Closing an energy window from both sides: 10 electrons in 7 orbitals of SF⁺ at 3.15 Å

SF⁺, with its nuclei 3.15 Å apart along z. We keep 10 electrons in 7 atom-centred combinations of RHF/cc-pVDZ orbitals, and freeze the other 14. They are 1 = s(F), 2 = p(S→F), 3 = p(F→S), 4 = px(F), 5 = py(F), 6 = px(S), 7 = py(S).

H = Σ h_pq E_pq + ½ Σ (pq|rs)(E_pq E_rs − δ_qr E_ps), where E_pq = a_p†a_q + b_p†b_q, and a and b annihilate up and down electrons. Our bounds are for this finite model, defined by these rounded integrals, with h_pq = h_qp, (pq|rs) = (qp|rs) = (rs|pq) and all others zero. All energies are in millihartree.
h11 = −7149, h22 = −2964, h33 = −6245, h44 = −6363, h55 = −6362, h66 = −2857, h77 = −2823, h12 = −22, h13 = −82, h23 = 59, h46 = 7, h57 = 18
(11|11) = 921, (11|22) = 183, (11|33) = 872, (11|44) = 899, (11|55) = 898, (11|66) = 163, (11|77) = 163, (22|22) = 480, (22|33) = 189, (22|44) = 181, (22|55) = 181, (22|66) = 436, (22|77) = 425, (33|33) = 893, (33|44) = 827, (33|55) = 827, (33|66) = 168, (33|77) = 167, (44|44) = 946, (44|55) = 851, (44|66) = 163, (44|77) = 162, (55|55) = 945, (55|66) = 163, (55|77) = 162, (66|66) = 504, (66|77) = 435, (77|77) = 477
(13|13) = 175, (14|14) = 182, (15|15) = 182, (23|23) = 1, (26|26) = 28, (27|27) = 27, (34|34) = 46, (35|35) = 46, (45|45) = 47, (67|67) = 27
(11|12) = 2, (11|13) = −6, (11|23) = −14, (11|46) = −2, (11|57) = −4, (22|12) = −4, (22|13) = 20, (22|23) = −1, (33|12) = 3, (33|13) = 7, (33|23) = −14, (33|46) = −2, (33|57) = −3, (44|12) = 2, (44|13) = 1, (44|23) = −13, (44|46) = −2, (44|57) = −3, (55|12) = 2, (55|13) = 1, (55|23) = −13, (55|46) = −2, (55|57) = −4, (66|12) = −4, (66|13) = 15, (66|23) = −2, (77|12) = −4, (77|13) = 15, (77|23) = −2
(12|13) = −5, (13|23) = 3, (14|16) = −1, (14|26) = 1, (14|34) = 3, (15|17) = −1, (15|27) = 2, (15|35) = 3, (24|34) = −1, (25|35) = −1, (26|34) = 1, (27|35) = 1

We want a narrow window on the energy E of the lowest singlet. Is the lower bound or the trial state more at fault? The variational 2-RDM (two-electron reduced density matrix) lower bound, or bootstrap, is a semidefinite program. Its unknowns are the one- and two-body moments (expectation values), and it minimizes ⟨H⟩ under conditions that the true state meets. The moments that it finds, the minimizer, need not be those of any state. They can be taken real, and averaged over spin rotations and the changes of orbitals' signs that leave H unchanged. We start with the sum rules ⟨N⟩ = 10, ⟨E_pq N⟩ = 10⟨E_pq⟩ and ⟨S²⟩ = 0, and with ⟨O†O⟩ ≥ 0 for every O that removes two electrons (the P condition), adds two (Q) or moves one (G). At each step we try further conditions, going on to larger ones, up to a limit, if none gains much. We shortlist them by their results, and from that list keep the cheapest that gains at least nine tenths as much as the best. We then try some larger trial states, and take the smallest that would gain more than that condition did. As if full CI were out of reach, we allow at most 166 coefficients.

For orbital 1, say, α1 = a1†a1, β1 = b1†b1, α1′ = 1 − α1, n1 = E11, m1 = 2 − n1, q1 = n1 − 1, S1 is its spin, and z1 and s1 project on zero and single occupation. A configuration lists the number of electrons in each orbital. The upper bound comes from a cheap configuration-interaction (CI) trial state, here CI with a fixed number of electrons in each group of orbitals (2 in {1}, 2 in {2,7}, 3 in {3,4}, 3 in {5,6}), at −32421.019. Its main configurations, with their weights rounded down, are 2021212 51.8%, 2221210 48.1%. We pair the orbitals whose charges are most anticorrelated in the minimizer, and later add configurations in order of their gains in perturbation theory. Numbers are computed in floating point unless they are called proved. Proved bounds are rounded outwards. Unproved energies and gains can be off by 1 in their last digit, as we round them so that they add up. Working uses the printed numbers, an expectation value given without working uses the unrounded moments, and a 0 may be a small number rounded.

Step 1. P, Q and G give −32444.942, which leaves a gap of 23.923. We show a few of the moments, rounded, in units of 10⁻⁴. We mostly pick ones that differ a lot from the trial state's, or that a test below depends on.
moment | meaning | trial state | minimizer
q3 | excess electrons in p(F→S) | 10000 | 4674
q4 | excess electrons in px(F) | 0 | 3891
s3 | p(F→S) singly occupied | 0 | 5318
s7 | py(S) singly occupied | 0 | 6748
q2q7 | excess electrons in p(S→F) times excess electrons in py(S) | −10000 | −4839
E32 | an electron from p(S→F) to p(F→S) | 0 | 1120
E62² | a pair from p(S→F) to px(S) | 0 | −947
Against the trial state, the minimizer changes the terms of H that move no electrons by −28.30. Among the others, it saves most on moving an electron from p(S→F) to p(F→S) (−6.08), then a pair from p(S→F) to px(S) (−2.65).

Erdahl's T1 condition is ⟨O†O + OO†⟩ ≥ 0 for any sum O of products of three annihilators. The three-body terms cancel. T2 is like T1, but for products of a creator followed by two annihilators. The negative eigenvalues of the whole T1 matrix, over spin orbitals, add up to −7435 in those units, with most weight on products of the orbitals 277 (28%), 266 (23%), 477 (9%) and 236 (8%). Those of T2 add up to −57451, led by 2†26 (4%), 2†24 (3%), 2†23 (3%) and 7†27 (3%).

To find the numbered tests, we scan thousands of simple inequalities at the minimizer, and pick a few that it breaks, favouring short ones with a large estimated gain.

(1) X = q3 + q4 − m5, the electrons in p(F→S), px(F) and py(F) less 4, takes integer values, so X² ≥ X.
⟨X⟩ = ⟨q3 + q4 − m5⟩ = 4674 + 3891 − 867 = 7698
⟨X²⟩ = ⟨2 + m5 − s3 − s4 + 2 z5 + 2 q3q4 − 2 q3m5 − 2 q4m5⟩ = 20000 + 867 − 5318 − 6109 + 2(0) + 2(−154) − 2(729) − 2(828) = 6018
⟨½X(X − 1)⟩ = ½(6018) − ½(7698) = −840, which is impossible. The trial state gives 0.

(2) X = α2 + α7 + β7 − 1 takes integer values, so X(X − 1) ≥ 0.
⟨½X(X − 1)⟩ = ⟨1 − α2 − α7 − β7 + α2α7 + α2β7 + α7β7⟩ = 10000 − 6122 − 4690 − 4690 + 1320 + 2073 + 1316 = −793, which is impossible. The trial state gives 0.

Three sets in braces give the orbitals for each of O's three factors. Doublet or quartet limits O to that spin. We can ask that a few orbitals have a positive reduced density matrix, with only the electron numbers and spins that the other orbitals can complete. Its higher moments are new unknowns, shared with any other condition on those orbitals.
A condition's cost is its number of Lagrange multipliers: one for an equation or inequality, and r(r + 1)/2 for each spin block with r rows, which makes 3724 for P, Q and G. Its least eigenvalue is that of its matrix at the current minimizer, in the moments' units, with a row for each distinct product of operators. Its gain is the rise in the bound when we add it and solve again. A density matrix has a row for each allowed state. Higher moments are chosen to make the least eigenvalue as large as possible, even where kept conditions share them.
To search for good orbitals for a type of condition, we estimate the gains of many choices, solve with up to three of the most promising, and list the best. Other candidates may just take the orbitals of a numbered test. In all we solve with 8 conditions, and list 6.
condition | cost | least eigenvalue | gain
(2) alone | 1 | – | 0.133
(1) for every choice of orbitals | 35 | – | 18.490
T2 on {3,4}†{2,6}{2,6} | 39 | −575 | 0.147
density matrix of {2,6,7} | 91 | −103 | 19.078
density matrix of {3,4,5} | 91 | −25 | 18.487
doublet T1 on {2,6,7}{2,6,7}{3,4,6,7} | 351 | −1288 | 0.421
We keep (1) for every choice of orbitals, and the gap falls to 5.433.

We can also lower the upper bound. The trial state has 16 coefficients, one for each spin-adapted configuration, and we try some with more.
trial state | coefficients | fall in energy
CI with no singly occupied orbital (DOCI) | 21 | −354.270
the same CI with 2111212, 1121212, 2022202, 2222200, 2020222, 2220220, 2221111 and 2112220 added | 27 | 2.550
CISD (up to two electrons moved from 2021212) | 96 | 2.523
multireference CISD (up to two electrons moved from 2021212 or 2221210) | 137 | 2.616
The condition gained more, so the trial state stays.

Step 2.
moment | meaning | trial state | minimizer
s7 | py(S) singly occupied | 0 | 6081
q2q6 | excess electrons in p(S→F) times excess electrons in px(S) | 0 | −2373
q2q7 | excess electrons in p(S→F) times excess electrons in py(S) | −10000 | −4485
S6·S7 | spin correlation of px(S) and py(S) | 0 | −1739
E32 | an electron from p(S→F) to p(F→S) | 0 | 1986

The negative eigenvalues of T1 add up to −7120, led by 266 (17%), 277 (12%), 466 (9%) and 667 (8%). Those of T2 add up to −43929, led by 6†27 (5%), 7†46 (4%), 6†24 (3%) and 7†27 (3%).

(3) X = β2 + α6 + β6 + α7 + β7 − 2 takes integer values, so X(X − 1) ≥ 0.
⟨½X(X − 1)⟩ = ⟨3 − 2 β2 − 2 α6 − 2 β6 − 2 α7 − 2 β7 + β2α6 + β2β6 + β2α7 + β2β7 + α6β6 + α6α7 + β6α7 + α6β7 + β6β7 + α7β7⟩ = 30000 − 2(4250) − 2(5441) − 2(5441) − 2(5450) − 2(5450) + 1627 + 1878 + 1572 + 886 + 1352 + 2468 + 3628 + 3628 + 2468 + 2410 = −147, which is impossible. The trial state gives 0.

(4) An orbital that is empty or doubly occupied acts as a spin ½ (Anderson's pseudospin), which adding a pair flips. W = ¼[(n2 − 1)(n7 − 1) − (E27² + E72²)] is a product of the pseudospins of p(S→F) and py(S). It is ¼ or −¾ if neither is singly occupied, and otherwise 0. So W ≤ ¼(1 − s7).
⟨¼(1 − s7) − W⟩ = ⟨¼ − ¼ s7 − ¼ q2q7 + ½ E72²⟩ = 2500 − ¼(6081) − ¼(−4485) + ½(−4807) = −302.5, which is impossible. The trial state gives 3.4.

T2′ extends T2 by letting each of its two squares add its own single annihilators, on any of the same orbitals, to O. Braces limit O to some orbitals.
We solve with 25 conditions, and list 9. From a long list like this one we also drop some at random, but never the best of all.
condition | cost | least eigenvalue | gain
(4) alone | 1 | – | 0.071
density matrix of {2,6,7} | 91 | −79 | 0.588
T2 on {2,3,4,6}†{2,3,6}{2,3,6} | 744 | −992 | 0.257
quartet T2 on {2,3,6,7}†{2,4,6,7}{3,4,6,7} | 820 | −597 | 0.574
T1 on {2,3,4,6,7} | 875 | −1027 | 0.855
T1 on {2,3,6,7}{2,3,4,6,7}{2,4,5,6,7} | 2290 | −1035 | 1.025
doublet T1 on {2,3,4,5,6,7} | 2485 | −1035 | 1.025
T1 on {2,3,4,5,6,7} | 2695 | −1035 | 1.025
T2′ on {2,3,6,7} | 2928 | −1081 | 1.244
The last addition has cut the gain of the density matrix of {2,6,7} from 19.078 to 0.588. We keep T2′ on {2,3,6,7}, and the gap falls to 4.189.

trial state | coefficients | fall in energy
the same CI with 2111212, 1121212 and 2022202 added | 21 | 2.406
the same CI with 2111212, 1121212, 2022202, 2222200, 2020222, 2220220, 2221111 and 2112220 added | 27 | 2.550
CISD (up to two electrons moved from 2021212) | 96 | 2.523
CI with at most two singly occupied orbitals | 126 | 0.218
We move to the same CI with 2111212, 1121212 and 2022202 added, at −32423.425, and the gap falls to 1.783.

Step 3. The unit is now 10⁻⁵.
moment | meaning | trial state | minimizer
s2 | p(S→F) singly occupied | 789 | 20693
s4 | px(F) singly occupied | 99991 | 75660
s7 | py(S) singly occupied | 0 | 27179
E32 | an electron from p(S→F) to p(F→S) | 8912 | 16296
E32E64 | electrons from p(S→F) to p(F→S) and from px(F) to px(S) | 0 | 41989
Against the trial state, the minimizer changes the terms of H that move no electrons by −0.05. Among the others, it saves most on moving an electron from p(S→F) to p(F→S) (−4.35), then a pair from p(S→F) to px(S) (−1.75), then an electron from px(F) to px(S) (−1.50).

The negative eigenvalues of T1 add up to −31658, led by 466 (19%), 224 (10%), 223 (9%) and 366 (7%). Those of T2 add up to −174963, led by 6†27 (12%), 2†67 (6%), 7†26 (4%) and 4†66 (4%).

(5) X = q2 + q6 + q7, the electrons in p(S→F), px(S) and py(S) less 3, takes integer values, so X² ≥ X.
⟨X⟩ = ⟨q2 + q6 + q7⟩ = −11708 + 2625 + 11132 = 2049
⟨X²⟩ = ⟨3 − s2 − s6 − s7 + 2 q2q6 + 2 q2q7 + 2 q6q7⟩ = 300000 − 20693 − 93036 − 27179 + 2(−6553) + 2(−71650) + 2(−353) = 1980
⟨½X(X − 1)⟩ = ½(1980) − ½(2049) = −34.5, which is impossible. The trial state gives 8.7.

(6) This tests the amplitude for moving two electrons from p(S→F) and px(F) to p(F→S) and px(S) with the T2 operators u = b6†a2a7, v = b3†a4a7 and w = b4†a3a7, writing (u,v) for ⟨u†v + vu†⟩.
(u,u) = ⟨α2β6′α7 + α2′β6α7′⟩ = ⟨β6 − α2β6 + α2α7 − β6α7⟩ = 51313 − 20994 + 6595 − 32817 = 4097
(v,v) = ⟨β3′α4α7 + β3α4′α7′⟩ = ⟨β3 − β3α4 − β3α7 + α4α7⟩ = 89728 − 52177 − 50051 + 33813 = 21313
(w,w) = ⟨α3β4′α7 + α3′β4α7′⟩ = ⟨β4 − α3β4 + α3α7 − β4α7⟩ = 62159 − 52177 + 49737 − 35762 = 23957
(u,v) = ⟨−a4†b6†b3a2⟩ = 7992
(u,w) = ⟨−a3†b6†b4a2⟩ = −10501
(v,w) = ⟨−a4†b4†b3a3⟩ = 18
For O = 5u − 2v + 2w, (O,O) = 25(4097) + 4(21313) + 4(23957) − 20(7992) + 20(−10501) − 8(18) = −86499, which is impossible. The trial state gives 206230.

We solve with 10 conditions, and list 9.
condition | cost | least eigenvalue | gain
(6) with any coefficients | 6 | −2703 | 0.026
(5) for every choice of orbitals | 35 | – | 0.067
density matrix of {2,6,7} | 91 | −26 | 0.068
T2 on {3,4,6}†{7}{2,3,4} | 216 | −3613 | 0.045
density matrix of {2,4,6,7} | 507 | −148 | 0.892
density matrices of {2,3,4,6} and {2,4,6,7} | 1014 | −344 | 0.977
T2 on {3,4,7}†{2,6,7}{2,4,6,7} | 1206 | −5553 | 0.398
doublet T1 on {2,3,4,5,6,7} | 2485 | −7604 | 0.555
doublet T1 | 6328 | −7610 | 0.558
We keep the density matrix of {2,4,6,7}, and the gap falls to 0.891.

trial state | coefficients | fall in energy
the same CI with 2112202, 2222200 and 2020222 added | 24 | 0.144
the same CI with 2112202, 2222200, 2020222, 2220220, 2221111, 2112220, 1211212 and 1122202 added | 31 | 0.199
multireference CISD (up to two electrons moved from 2021212 or 2221210) | 137 | 0.210
multireference CISD (up to two electrons moved from 2021212, 2221210 or 2111212) | 166 | 0.216
The condition gained more, so the trial state stays.

We stop here, as the conditions' gains have become small next to their total so far.

These three additions cost 3470. Leaving out each addition in turn would lose 0.000, 0.608 and 0.892. So (1) for every choice of orbitals could now be dropped. For comparison, with the last trial state, P, Q and G would leave 20.974 with all of T1 at a cost of 6958, or 19.135 with all of T2′ at a cost of 74781.

For the conditions that we kept, the Lagrange multipliers write H as a constant plus terms with nonnegative expectation values (a sum-of-squares certificate, too long to print). Rounding them and the trial state, checking in exact arithmetic and rounding the result outwards proves −32424.316 ≤ E ≤ −32423.424.
Evaluating the certificate in the trial state shows where the remaining gap is, rounded so as to add up: 0.254 in Q, 0.315 in G, 0.138 in T2′ on {2,3,6,7} and 0.184 in the density matrix of {2,4,6,7}. The other conditions have under 0.001 each. Full CI, which is affordable here, gives −32423.642, so 0.217 of the gap is the trial state's own error.